Hydrogen in a hard sphere with an electric field and a magnetic field

In atomic units and without spin, H = ½(p + A)² − 1/r + 0.3z, with A = 0.25(−y, x, 0), in the continuum ball r < 4, with ψ = 0 at its wall. Enclose E, the lowest level with L_z = −2. Levels are counted within that sector.

Bounds are rounded outwards (lower ones and floors down, upper ones up). Gaps come from the printed numbers.

Split off U = 0.3z + 0.03125(x² + y²), which is at least −1.2 in the ball. The rest, including 0.25L_z, separates, and local energies bound its first levels:
level | orbital | at least | with U = −1.2
1 | 3d | 0.1213 | −1.0787
2 | 4f | 0.6430 | −0.5570
3 | 5g | 1.2299 | 0.0299
4 | 4d | 1.5684 | 0.3684
5 | 6h | 1.8869 | 0.6869
6 | 5f | 2.4223 | 1.2223

Try f = r²(4 − r)Y(2, −2), where Y(ℓ, m) are normalized spherical harmonics with Condon–Shortley signs.
  zY(2, −2) = r[(√7/7)Y(3, −2)], and ⟨r⟩ = 14/5.
  (x² + y²)Y(2, −2) = r²[(6/7)Y(2, −2) − (2√3/21)Y(4, −2)], and ⟨r²⟩ = 448/55.
With ⟨½p²⟩ = 9/8 and ⟨1/r⟩ = 3/8, E ≤ 1.125 − 0.375 − 0.5 + 12/55 ≤ 0.4682, and the variance is 0.7702. Temple's bound E ≥ ⟨H⟩ − variance/(ρ − ⟨H⟩) needs a floor ρ under level 2 but above ⟨H⟩, and −0.5570 is too low.

To raise it, replace U by sU − 1.2(1 − s), so that every level rises with s. A floor ρ for one level then stays valid at larger s. There, each negative root of (H − ρ)v = μ(H − ρ)²v in a basis gives a floor ρ + 1/μ for one of the levels below (Lehmann). With 105 polynomials, and each s chosen beforehand from their Ritz values:
s | floor used | new floors, from level 1 | seconds, given the matrices
0.35 | 1.2223 for level 6 | −0.6176, −0.0909, 0.4998, 0.8365, 1.1595 | 0.005
0.55 | 1.1595 for level 5 | −0.3729, 0.1673, 0.7650, 1.0970 | 0.004
0.75 | 1.0970 for level 4 | −0.1415, 0.4195, 1.0274 | 0.005
1 | 1.0274 for level 3 | 0.1305, 0.7260 | 0.004
With ρ = 0.7260 as the floor for level 2, the single function f gives E ≥ 0.46818 − 0.7702/0.2578 ≥ −2.6. Three orthogonal functions, each normalized, do better:
function | row of H | row of H² | coefficient
r²(4 − r)Y(2, −2) | 0.468, 0.577, 0.324 | 0.9894, 3.1169, 0.5517 | 20
r²(4 − r)(r − 14/5)Y(2, −2) | 0.577, 2.247, 0.117 | 3.1169, 12.3906, 0.8219 | −5
r³(4 − r)Y(3, −2) | 0.324, 0.117, 1.067 | 0.5517, 0.8219, 3.0661 | −1
That mixture has ⟨H⟩ ≈ 117.252/426 ≈ 0.275, ⟨H²⟩ ≈ 71.3621/426 ≈ 0.1675 and variance 0.0919, so 0.07 ≤ E ≤ 0.28.

Lehmann's lower bound is Temple's for the best mixture. Here it and Ritz's upper bound use polynomials in r, x, y and z that vanish at the wall, and Δ ≈ 0.596 is the distance to level 2.
degree | functions | Lehmann from 0.7260 | Ritz | gap/Δ | seconds, given the matrices
3 | 1 | −2.6 | 0.5 | 5.2 | 0.003
4 | 3 | 0.07 | 0.21 | 0.23 | 0.003
5 | 6 | 0.124 | 0.146 | 0.037 | 0.003
6 | 10 | 0.1296 | 0.1326 | 0.0050 | 0.003
7 | 15 | 0.13044 | 0.13073 | 4.9e-4 | 0.003
9 | 28 | 0.1305203 | 0.1305246 | 7.2e-6 | 0.004
11 | 45 | 0.130523640 | 0.130523700 | 1.0e-7 | 0.004
The first floor, −0.5570, is below E itself.

The best function has ⟨z⟩ ≈ −1.02 (f has 0) and ⟨x² + y²⟩ ≈ 5.04 (f has 6.98), and its largest weights are 0.7417 on Y(2, −2), 0.2237 on Y(3, −2), 0.0317 on Y(4, −2), 0.0027 on Y(5, −2) and 1.6e-4 on Y(6, −2) (uncertified).

Scaling the applied fields:
factor | steps in s | level 2's floor before | after | lower | upper
0.1 | 1 | 0.9730 | 1.0939 | 0.571500 | 0.571501
0.3 | 1 | 0.6330 | 1.0008 | 0.472614 | 0.472615
0.7 | 2 | −0.0470 | 0.8347 | 0.277074 | 0.277075
1 | 4 | −0.5570 | 0.7260 | 0.130523 | 0.130524
1.3 | 5 | −1.0670 | 0.6284 | −0.017816 | −0.017815